Bound states of a waveguide junction with three leads

· · · · A →
· B · C D ·
← E F G · ·
· · ↓ · · ·

A to G are unit squares. Each arrow continues its row or column to infinity. With hard walls, bound the eigenvalues λₙ of −∇² below the continuum.

Bounds are rounded outwards (lower ones down, upper ones up). Gaps and binding energies come from the printed numbers.

The leads are 1 wide, so the continuum's edge is π² = 9.869604. Cutting off the leads and separating these pieces, with Neumann conditions on all sides that aren't entirely wall, can only lower any level that lies below the edge:

piece | size | hard on | levels/π²
AD, BE, CG | 1×2 | bottom, top | 0 + (1/2)² = 1/4; too high: 0 + 1 = 1
F | 1×1 | top | 0 + (1/2)² = 1/4; too high: 1 + (1/2)² = 5/4

With four values below 1, at most four levels lie there. Hard walls around EFG give 10/9, too high to show binding.

Cut each lead off. A hard wall at the cut raises the levels. A Robin wall with the coefficient κ = √(t − ε), where t is that lead's threshold, can only lower any level that lies below the energy ε. With ε at the edge, finite elements (Lehmann–Goerisch from below, Ritz from above) bracket the count:

lead kept, in widths | Robin levels ≥ | hard levels ≤ | count | time
0 | 5.851, 7.450, 7.996, 9.781, 12.89 | 8.166, 9.406, 10.63 | 2 to 4 | 0.6 s
1/2 | 6.877, 7.937, 8.694, 9.871 | 7.329, 8.205, 9.441, 11.10 | 3 | 0.4 s
3/2 | 7.075, 8.047, 8.922, 9.870 | 7.093, 8.066, 9.022, 10.25 | 3 | 0.4 s

Putting ε at each level gives the lower bounds below, and trial tails that decay at the rate κ give the upper ones. Binding is the edge minus the upper bound.

n | κ | lower | upper | binding/edge | gap/binding
1 | 1.668 | 7.08345 | 7.08389 | 28.2% | 0.016%
2 | 1.346 | 8.05596 | 8.05647 | 18.4% | 0.028%
3 | 0.9492 | 8.96779 | 8.96818 | 9.13% | 0.043%

So exactly three levels lie below the edge. The maps give the trial probabilities in percent (uncertified), with the sign of ψ, or ± where both signs matter.

n = 1, with 11% in the leads:
 ·  ·  · <1
 4  ·  5  2
26 40 12  ·

n = 2, with 7% in the leads:
  ·   ·   · +17
 −3   · +23 +28
−12  ±2  +8   ·

n = 3, with 23% in the leads:
  ·   ·   · +15
 +6   ·  ±1  +8
+23 −12 −12   ·